Ground-state phase diagram of the Ising model on the hexagonal lattice of chains

The infinite hexagonal lattice of chains consists of the integer points (x, y, z), with metric R² = 3x² + 3xy + 3y² + 2z². Each site has a spin σ = ±1, and H = Σ J σᵢσⱼ, counting each pair once, with couplings labelled by symmetry class.

class | R² | example | pairs per site
1 | 2 | (0,0,0) to (0,0,1) | 1
2 | 3 | (0,0,0) to (1,0,0) | 3
5 | 9 | (0,0,0) to (1,1,0) | 3
6 | 11 | (0,0,0) to (1,0,2), Δz = ±2 | 6

Bound the ground-state energy per site, E₀, for all real J₁, J₂, J₅ and J₆.

With spatial averages C = ⟨σᵢσⱼ⟩, the energy per site is E = J₁C₁ + 3J₂C₂ + 3J₅C₅ + 6J₆C₆. An inequality that holds in every state of a small cluster can be averaged over all the cluster's symmetry images. That makes it a linear constraint on these moments in any configuration, periodic or not. Below, a, b, c, … are the values on a cluster's sites, in order, and brackets give the classes of their pairs.

On the triangle a (0,0,0), b (1,0,0), c (1,1,0) [ab, bc in class 2; ac in 5], ⟨(a−b+c)²⟩ = 3 − 4C₂ + 2C₅ ≥ 1, as the sum is odd, so L₁ = 1 − 2C₂ + C₅ ≥ 0.
On the triangle a (0,0,0), b (1,1,0), c (1,0,2) [ab in 5; ac, bc in 6], (a+b−c)² ≥ 1 gives L₂ = 1 + C₅ − 2C₆ ≥ 0.
On the sites of L₂, (a+b+c)² ≥ 1 gives L₃ = 1 + C₅ + 2C₆ ≥ 0.
On (2,0,0), (0,1,0), (1,2,0) [all pairs in class 5], (a+b+c)² ≥ 1 gives L₄ = 1 + 3C₅ ≥ 0.
On (0,0,0), (0,1,0), (1,0,2) [ab in 2; ac, bc in 6], (a+b−c)² ≥ 1 gives L₅ = 1 + C₂ − 2C₆ ≥ 0.
On the sites of L₅, (a+b+c)² ≥ 1 gives L₆ = 1 + C₂ + 2C₆ ≥ 0.
On (0,0,0), (1,0,0), (0,1,0) [all pairs in class 2], (a+b+c)² ≥ 1 gives L₇ = 1 + 3C₂ ≥ 0.
On the parallelogram a (1,0,1), b (1,0,0), c (0,0,0), d (0,0,−1) [ab, cd in 1; bc in 2; da in 6], one of a = b, b = c, c = d, d ≠ a must fail. Their failure rates obey 2(1 − C₁)/2 + (1 − C₂)/2 + (1 + C₆)/2 ≥ 1, or L₈ = 2 − 2C₁ − C₂ + C₆ ≥ 0.
On the parallelogram a (1,0,0), b (0,0,0), c (0,0,−1), d (1,0,1) [bc, da in 1; ab in 2; cd in 6], one of a = b, b ≠ c, c ≠ d, d ≠ a must fail. Their failure rates obey (1 − C₂)/2 + 2(1 + C₁)/2 + (1 + C₆)/2 ≥ 1, or L₉ = 2 + 2C₁ − C₂ + C₆ ≥ 0.
On a (0,0,0), b (1,0,0), c (0,0,1), d (1,0,1), e (0,1,2) [ac, bd in 1; ab, cd in 2; ad, bc, ce, de in a further class 3, with R² = 5; ae, be in 6], ⟨(c+d+e−a−b)²⟩ = 5 − 4C₁ + 4C₂ − 4C₆ ≥ 1, so L₁₀ = 1 − C₁ + C₂ − C₆ ≥ 0.
On the sites of L₁₀, ⟨(a+b+c+d−e)²⟩ = 5 + 4C₁ + 4C₂ − 4C₆ ≥ 1, so L₁₁ = 1 + C₁ + C₂ − C₆ ≥ 0.
On (0,0,0), (0,0,1), (0,0,2) [ab, bc in 1; ac in a further class 4, with R² = 8], (a−b+c)² ≥ 1 gives 1 − 2C₁ + C₄ ≥ 0. On a (1,−1,0), b (−1,0,0), c (0,0,0), d (0,1,0), e (0,0,2) [ac, bc, cd in 2; ce in 4; ab, ad, bd in 5; ae, be, de in 6], ⟨(a+b−c+d+e)²⟩ = 5 − 6C₂ + 6C₅ + 6C₆ − 2C₄ ≥ 1, so 2 − 3C₂ + 3C₅ + 3C₆ − C₄ ≥ 0. Adding these two cancels C₄ and leaves L₁₂ = 3 − 2C₁ − 3C₂ + 3C₅ + 3C₆ ≥ 0.
On (0,0,0), (0,0,1), (0,0,2) [ab, bc in 1; ac in 4], (a+b+c)² ≥ 1 gives 1 + 2C₁ + C₄ ≥ 0. On a (1,−1,0), b (−1,0,0), c (0,0,0), d (0,1,0), e (0,0,2) [ac, bc, cd in 2; ce in 4; ab, ad, bd in 5; ae, be, de in 6], ⟨(a+b−c+d+e)²⟩ = 5 − 6C₂ + 6C₅ + 6C₆ − 2C₄ ≥ 1, so 2 − 3C₂ + 3C₅ + 3C₆ − C₄ ≥ 0. Adding these two cancels C₄ and leaves L₁₃ = 3 + 2C₁ − 3C₂ + 3C₅ + 3C₆ ≥ 0.
On a cluster of 15 sites, optimized weights (not listed), checked on all 2¹⁵ states, give L₁₄ = 9 − 8C₁ + 12C₂ + 3C₅ − 12C₆ ≥ 0.
On a cluster of 15 sites, optimized weights (not listed), checked on all 2¹⁵ states, give L₁₅ = 9 + 8C₁ + 12C₂ + 3C₅ − 12C₆ ≥ 0.
On a (0,−1,0), b (1,−1,0), c (−1,0,0), d (0,0,0), e (1,0,0), f (−1,1,0), g (0,1,0), k (0,0,1), l (0,−1,2), m (1,−1,2), o (−1,0,2), p (0,0,2), r (1,0,2), s (−1,1,2), t (0,1,2), add these lines, whose means follow the arrows:
  −16(dk + kp) → −32C₁
  3(ad + bd + cd + de + df + dg + lp + mp + op + pr + ps + pt) + ab + ac + be + cf + eg + fg + lm + lo + mr + os + rt + st → 48C₂
  ae + af + bc + bg + cg + ef + lr + ls + mo + mt + ot + rs → 12C₅
  −2(am + ao + bl + br + cl + cs + em + et + fo + ft + gr + gs) − 4(ap + bp + cp + dl + dm + do + dr + ds + dt + ep + fp + gp) → −72C₆
  6dp − (al + bm + co + er + fs + gt) → 0, in class 4
Over 2¹⁵ states the least sum is −44, so L₁₆ = 11 − 8C₁ + 12C₂ + 3C₅ − 18C₆ ≥ 0.
On the sites of L₁₆, add:
  16(dk + kp) → 32C₁
  3(ad + bd + cd + de + df + dg + lp + mp + op + pr + ps + pt) + ab + ac + be + cf + eg + fg + lm + lo + mr + os + rt + st → 48C₂
  ae + af + bc + bg + cg + ef + lr + ls + mo + mt + ot + rs → 12C₅
  −2(am + ao + bl + br + cl + cs + em + et + fo + ft + gr + gs) − 4(ap + bp + cp + dl + dm + do + dr + ds + dt + ep + fp + gp) → −72C₆
  6dp − (al + bm + co + er + fs + gt) → 0, in class 4
Over 2¹⁵ states the least sum is −44, so L₁₇ = 11 + 8C₁ + 12C₂ + 3C₅ − 18C₆ ≥ 0.

These, with the obvious 1 − C₅ ≥ 0, enclose a polytope with 15 vertices. As E is linear, its least value at a vertex bounds E₀ from below.

vertex | k with Lₖ = 0 | C₁ | C₂ | C₅ | C₆ | E
I | 1, 2, 5, 8, 10, 16 | 1 | 1 | 1 | 1 | J₁ + 3J₂ + 3J₅ + 6J₆
II | 3, 4, 6, 7, 8, 10, 12, 14 | 1 | −1/3 | −1/3 | −1/3 | J₁ − J₂ − J₅ − 2J₆
III | 1, 2, 5, 9, 11, 17 | −1 | 1 | 1 | 1 | 3J₂ + 3J₅ + 6J₆ − J₁
IV | 3, 4, 6, 7, 9, 11, 13, 15 | −1 | −1/3 | −1/3 | −1/3 | −J₁ − J₂ − J₅ − 2J₆
V | 6, 7, 8, 10 | 1 | −1/3 | 1 | −1/3 | J₁ − J₂ + 3J₅ − 2J₆
VI | 5, 7, 11 | −1/3 | −1/3 | 1 | 1/3 | (9J₅ + 6J₆ − J₁ − 3J₂)/3
VII | 1, 2, 4, 8, 10, 12, 14, 16 | 1 | 1/3 | −1/3 | 1/3 | J₁ + J₂ − J₅ + 2J₆
VIII | 1, 3, 6, 8, 9, 12, 13 | 0 | 1 | 1 | −1 | 3J₂ + 3J₅ − 6J₆
IX | 1, 3, 4, 12, 13 | 0 | 1/3 | −1/3 | −1/3 | J₂ − J₅ − 2J₆
X | 2, 4, 5, 7, 14, 15, 16, 17 | 0 | −1/3 | −1/3 | 1/3 | 2J₆ − J₂ − J₅
XI | 1, 2, 4, 9, 11, 13, 15, 17 | −1 | 1/3 | −1/3 | 1/3 | J₂ + 2J₆ − J₁ − J₅
XII | 5, 7, 10 | 1/3 | −1/3 | 1 | 1/3 | (J₁ − 3J₂ + 9J₅ + 6J₆)/3
XIII | 6, 7, 9, 11 | −1 | −1/3 | 1 | −1/3 | 3J₅ − J₁ − J₂ − 2J₆
XIV | 5, 7, 10, 14, 16 | 1/3 | −1/3 | 5/9 | 1/3 | (J₁ − 3J₂ + 5J₅ + 6J₆)/3
XV | 5, 7, 11, 15, 17 | −1/3 | −1/3 | 5/9 | 1/3 | (5J₅ + 6J₆ − J₁ − 3J₂)/3

Periodic structures realize these:
I: σ = +1 everywhere.
II: σ = −1 only where y ≡ 0 mod 2 (2-site cell).
III: σ = −1 only where z ≡ 0 mod 2 (2-site cell).
IV: σ = −1 only where y + z ≡ 0 mod 2 (2-site cell).
V: σ = +1 only where x − y ≡ 0 mod 3 (3-site cell).
VI: σ = −1 only where x − y − z ≡ 0 mod 3 (3-site cell).
VII: σ = −1 only where y ≡ 0, 1 mod 4 (4-site cell).
VIII: σ = −1 only where z ≡ 0, 1 mod 4 (4-site cell).
IX: σ = −1 only where y − z ≡ 0, 1 mod 4 (4-site cell).
X: σ = −1 only where 2y + z ≡ 0, 1 mod 4 (4-site cell).
XI: σ = −1 only where y + 2z ≡ 0, 1 mod 4 (4-site cell).
XII: σ = −1 only where 2x − 2y − z ≡ 0, 1 mod 6 (6-site cell).
XIII: σ = −1 only where 2x − 2y + 3z ≡ 0, 1, 2 mod 6 (6-site cell).
XIV: σ = +1 only at (0,0,0), (2,0,0), (0,1,0), (1,2,0), (0,0,1), (1,0,1), (2,1,1), (0,2,1), (0,0,2), (1,0,2), (2,1,2), (0,2,2), (0,0,3), (2,0,3), (0,1,3), (1,2,3), with periods (3,0,0), (0,3,0), (0,0,4) (36-site cell).
XV: σ = −1 only at (0,0,0), (2,0,0), (0,1,0), (1,1,0), (2,2,0), (1,0,1), (2,1,1), (0,2,1), (1,2,1), (1,0,2), (2,0,2), (0,1,2), (2,1,2), (0,2,2), (0,0,3), (1,1,3), (1,2,3), (2,2,3), with periods (3,0,0), (0,3,0), (0,0,4) (36-site cell).

As all 15 are realized, the bound is always exact. A realized vertex is a ground state wherever no adjacent vertex (in brackets) is lower, for example:
XIII: J₂ + 2J₆ ≥ 0 (III), J₅ ≤ 0 (IV), J₁ ≥ 0 (V), J₁ + 6J₆ ≥ 0 (VI), J₁ + 4J₂ ≥ 4J₆ (VIII).
XIV: J₁ + 6J₂ + 2J₅ + 6J₆ ≥ 0 (I), J₁ ≥ 4J₅ + 6J₆ (II), J₁ + 3J₂ ≥ 4J₅ (VII), J₁ + 8J₅ ≤ 0 (X), J₅ ≥ 0 (XII).
XV: 6J₂ + 2J₅ + 6J₆ ≥ J₁ (III), J₁ + 4J₅ + 6J₆ ≤ 0 (IV), J₅ ≥ 0 (VI), J₁ ≥ 8J₅ (X), 3J₂ ≥ J₁ + 4J₅ (XI).

The last table starts from the box in which each moment has its own range, and admits the Lₖ by cluster size. It counts the region's vertices and those that a structure realizes. The searches whose results were kept took 4 s.

inequalities | vertices | realized | relative volume
none | 16 | 2 | 7.38
up to 3 sites | 16 | 8 | 1.37
up to 4 sites | 15 | 9 | 1.13
up to 5 sites | 14 | 12 | 1.01
up to 15 sites | 15 | 15 | 1.00